Casimir inequalities for the spin-1 Heisenberg ladder with alternating rungs

Each cell n ∈ ℤ has spins aₙ, bₙ, cₙ and dₙ of length 1 (ħ = 1), and

H = Σₙ [4 (aₙ·cₙ + bₙ·dₙ + cₙ·aₙ₊₁ + dₙ·bₙ₊₁) + 2 aₙ·bₙ + cₙ·dₙ].

Bound the ground-state energy per cell, e, in exact rationals by adding angular momenta.

Bounds and percentage ranges are rounded outwards (lower ends down, upper ends up), but a fraction's decimal after ≈ is rounded to the nearest. The gap and percentages come from the printed bounds.

Averaged over n, let x = ⟨aₙ·cₙ + bₙ·dₙ + cₙ·aₙ₊₁ + dₙ·bₙ₊₁⟩/4, y = ⟨aₙ·bₙ⟩ and z = ⟨cₙ·dₙ⟩, so that e = 16x + 2y + z. A block here is two groups of spins, with one coupling inside each and one between them. The pairs in a group of total length A add up to [A(A + 1) − Σs(s + 1)]/2, and groups of lengths A ≥ B have a scalar product in [−B(A + 1), AB]. A block's lowest level, averaged over its images under the lattice's symmetries, is a linear inequality on the means, and a linear program combines these.

Single bonds give x ≥ −2, y ≥ −2 and z ≥ −2, so e ≥ −32 − 4 − 2 = −38.

Blocks of three spins:
- c₁·(a₁ + a₂) ≥ −1×(2 + 1), so x ≥ −3/2 (the last optimum had −2).
- a₁·(b₁ + c₁) ≥ −1×(2 + 1), so x + y ≥ −3 (was −4).
- d₁·(b₁ + c₁) ≥ −1×(2 + 1), so x + z ≥ −3 (was −4).
Then e = 13x + 2(x + y) + (x + z) ≥ −39/2 − 6 − 3 = −57/2 = −28.5. An optimal point is x = −3/2, y = −3/2, z = −3/2.

Blocks of four spins:
- a₂·(c₁ + b₂ + c₂) ≥ −1×(3 + 1), so 2x + y ≥ −4 (was −9/2).
- c₁·(a₁ + d₁ + a₂) ≥ −1×(3 + 1), so 2x + z ≥ −4 (was −9/2).
Then e = 10x + 2(2x + y) + (2x + z) ≥ −15 − 8 − 4 = −27. An optimal point is x = −3/2, y = −1, z = −1. Such blocks of five or six gain nothing in x, y and z alone.

All two-group blocks of up to six among seven consecutive spins (ordered a₁, b₁, c₁, d₁, a₂, …), with 10 unknowns, stay at −27.

From above, take products of blocks in which two groups at full length are coupled to their least total spin. The projection theorem gives the moments, and a bond between blocks has their product. Periods of 1 and 2 cells were searched.
- Single spins, repeated every cell: point a₁, d₁ up and b₁, c₁ down. Then x = −1, y = −1 and z = −1, so e ≤ −19.
- Pairs: nothing lower was found.
- Up to five spins, repeated every two cells: couple d₁ + a₂ + d₂ (spin 3) with b₂ to total spin 2, pointing down, so that, for example, ⟨d₁·b₂⟩ = −4/3, ⟨dᶻ₁⟩ = −8/9 and ⟨bᶻ₂⟩ = 2/3; likewise c₂ + b₃ + c₃ with a₃, pointing up. Then x = (−4×4/3 − 4×64/81)/8 = −86/81, y = −4/3 and z = −64/81, so e ≤ −184/9 ≈ −20.4444.

Numerically, weighted clusters of 8 spins certify e ≥ −25.521 (0.2 s for the best cluster tried), and a matrix-product state of bond dimension 32 certifies e ≤ −24.284 (1 s). The gap between the rational bounds −27 and −184/9 is 6.56, about 27% of |e| ≈ 24.284. By the numerical bounds, the rational lower bound's own error is 22 to 42% of that gap.

The matrix-product state has x = −1.339, y = −0.971 and z = −0.917 (uncertified). Its excess over −27, which includes its own error, is the sum of each inequality's slack times its multiplier:

inequality | slack | multiplier | product
x ≥ −3/2 | 0.161 | 10 | 1.610
2x + y ≥ −4 | 0.351 | 2 | 0.702
2x + z ≥ −4 | 0.405 | 1 | 0.405

These products, from the rounded means, add up to 2.717.

With coupling J on the z bonds, e = 16x + 2y + Jz. The inequalities above give:

J | optimal x, y, z | e ≥
0 to 6 | −3/2, −1, −1 | −26 − J
6 to 16 | −1, −2, −2 | −20 − 2J